Which solvable potential comes closest to a Coulomb-plus-two-thirds-power potential for strangeonium?

In the continuum in three dimensions, H = −2∇² + V(r), in GeV and GeV⁻¹, for two quarks of mass 0.5, with V(r) = −0.4/r + 0.4r^(2/3). With n radial nodes, bound the levels (n = 1, ℓ = 2), (n = 0, ℓ = 4), (n = 3, ℓ = 0) and (n = 2, ℓ = 3) by pointwise comparison with solvable potentials. Errors, in brackets, are relative to the kinetic energy.

Bounds are rounded outwards (lower ones down, upper ones up). Errors and the gap come from the printed numbers.

Let U be V plus the centrifugal term. If U − W ≥ c everywhere, min–max puts each level above c plus W's level, and U − W ≤ c puts it below. Each c is proved in interval arithmetic, for rounded parameters. Only some of the forms tried are listed. On each side the last is the best, leaving aside any that barely improves on a simpler one. Errors are measured from the middle of the node count's interval.

For n = 1, ℓ = 2, U = −0.4/r + 0.4r^(2/3) + 12/r², and a validated node count gives 2.2936 < E < 2.2937, with a kinetic energy near 0.607.
- The Coulomb form, W = 2[s(s − 1)/r² − b/r], has the level 2[−b²/(2n + 2s)²]. With s = 3 and b = 4.16: W = 12/r² − 8.32/r and U − W ≥ 2.5882, tightest at r ≈ 7.6. Adding 2[−(4.16/8)²] ≈ −0.5408 gives E ≥ 2.047 (41%).
- The Pöschl–Teller form, W = 2[α²s(s − 1)/sinh²(αr) − α²b(b + 1) sech²(αr)], has the level 2[−α²(b − s − 2n)²] if b > s + 2n. With α = 0.08, s = 2.66 and b = 12.4: W = 0.05651968/sinh²(0.08r) − 2.126848 sech²(0.08r) and U − W ≥ 3.0475, tightest at r ≈ 4.1. Adding 2[−(0.08·7.74)²] ≈ −0.7668 gives E ≥ 2.280 (2.2%).
- From below, the search found no gain from moving s away from 3 in the Coulomb form.
- The oscillator form, W = 2[s(s − 1)/r² + b²r²], has the level 2[b(4n + 2s + 1)]. With s = 3 and b = 0.0571: W = 12/r² + 0.00652082r² and U − W ≤ 1.1648, tightest at r ≈ 9.8. Adding 2[0.0571·11] ≈ 1.2562 gives E ≤ 2.421 (21%).
- The trigonometric Rosen–Morse form, W = 2[s(s − 1)α²/sin²(αr) − bα cot(αr)], has the level 2[−b²/(2n + 2s)² + α²(n + s)²] inside a wall at π/α. With α = 0.12, s = 3.96 and b = 4.02: W = 0.33758208/sin²(0.12r) − 0.9648 cot(0.12r) and U − W ≤ 1.9303, tightest at r ≈ 4.1 and 12. Adding 2[0.5952² − (4.02/9.92)²] ≈ 0.3801 gives E ≤ 2.311 (2.9%).
- From above, the search found no gain from moving s away from 3 in the oscillator form.
The gap is 5.1%. This is how far the two best curves lie from U:
r | 2.8 | 4.5 | 10 | 13 | 15
probability inside r | 2% | 15% | 47% | 87% | 97%
Pöschl–Teller, below | 0.0507 | 0.0021 | 0.0065 | 0.0072 | 0.0360
trigonometric Rosen–Morse, above | 0.0907 | 0.0039 | 0.0072 | 0.0058 | 0.0518

For n = 0, ℓ = 4, U = −0.4/r + 0.4r^(2/3) + 40/r², and a validated node count gives 2.37696 < E < 2.37697, with a kinetic energy near 0.622.
- Coulomb, with s = 5 and b = 5.48: W = 40/r² − 10.96/r and U − W ≥ 2.9039, tightest at r ≈ 9.1. Adding 2[−(5.48/10)²] ≈ −0.6006 gives E ≥ 2.303 (12%).
- Pöschl–Teller, with α = 0.066, s = 4.57 and b = 15.5: W = 0.1421354088/sinh²(0.066r) − 2.228094 sech²(0.066r) and U − W ≥ 3.41514, tightest at r ≈ 6.8 and 12. Adding 2[−(0.066·10.93)²] ≈ −1.04078 gives E ≥ 2.3743 (0.43%).
- Oscillator, with s = 5 and b = 0.057: W = 40/r² + 0.006498r² and U − W ≤ 1.167, tightest at r ≈ 9.9. Adding 2[0.057·11] ≈ 1.2540 gives E ≤ 2.421 (7.1%).
- Trigonometric Rosen–Morse, with α = 0.096, s = 6.26 and b = 6.14: W = 0.6069215232/sin²(0.096r) − 1.17888 cot(0.096r) and U − W ≤ 2.13887, tightest at r ≈ 7.1 and 12. Adding 2[0.60096² − (6.14/12.52)²] ≈ 0.24129 gives E ≤ 2.3802 (0.52%).

For n = 3, ℓ = 0, U = −0.4/r + 0.4r^(2/3), and a validated node count gives 2.6144 < E < 2.6145, with a kinetic energy near 0.693.
- Pöschl–Teller, with α = 0.094, s = 0.77 and b = 11.7: W = −0.0031297112/sinh²(0.094r) − 2.62588248 sech²(0.094r) and U − W ≥ 2.9522, tightest at r ≈ 1.1 and 14. Adding 2[−(0.094·4.93)²] ≈ −0.4295 gives E ≥ 2.522 (13%).
- Oscillator, with s = 1 and b = 0.0484: W = 0.00468512r² and U − W ≤ 1.3904, tightest at r ≈ 13. Adding 2[0.0484·15] ≈ 1.4520 gives E ≤ 2.843 (33%).
- Trigonometric Rosen–Morse, with α = 0.13, s = 2.04 and b = 2.75: W = 0.07171008/sin²(0.13r) − 0.715 cot(0.13r) and U − W ≤ 2.0394, tightest at r ≈ 1.9 and 15. Adding 2[0.6552² − (2.75/10.08)²] ≈ 0.7097 gives E ≤ 2.750 (20%).

For n = 2, ℓ = 3, U = −0.4/r + 0.4r^(2/3) + 24/r², and a validated node count gives 2.8690 < E < 2.8691, with a kinetic energy near 0.742.
- Coulomb, with s = 4 and b = 6.86: W = 24/r² − 13.72/r and U − W ≥ 3.1865, tightest at r ≈ 10. Adding 2[−(6.86/12)²] ≈ −0.6536 gives E ≥ 2.532 (45%).
- Pöschl–Teller, with α = 0.058, s = 3.54 and b = 19.4: W = 0.0604954848/sinh²(0.058r) − 2.66267328 sech²(0.058r) and U − W ≥ 3.8002, tightest at r ≈ 5.2 and 16. Adding 2[−(0.058·11.86)²] ≈ −0.9464 gives E ≥ 2.853 (2.2%).
- Oscillator, with s = 4 and b = 0.0455: W = 24/r² + 0.0041405r² and U − W ≤ 1.4839, tightest at r ≈ 14. Adding 2[0.0455·17] ≈ 1.5470 gives E ≤ 3.031 (22%).
- Trigonometric Rosen–Morse, with α = 0.09, s = 5.39 and b = 6.29: W = 0.38332602/sin²(0.09r) − 1.1322 cot(0.09r) and U − W ≤ 2.3678, tightest at r ≈ 5.1 and 16. Adding 2[0.6651² − (6.29/14.78)²] ≈ 0.5225 gives E ≤ 2.891 (3.0%).

By these comparisons, the step from (n = 1, ℓ = 2) up to (n = 0, ℓ = 4) is between 0.063 and 0.101, which proves their order.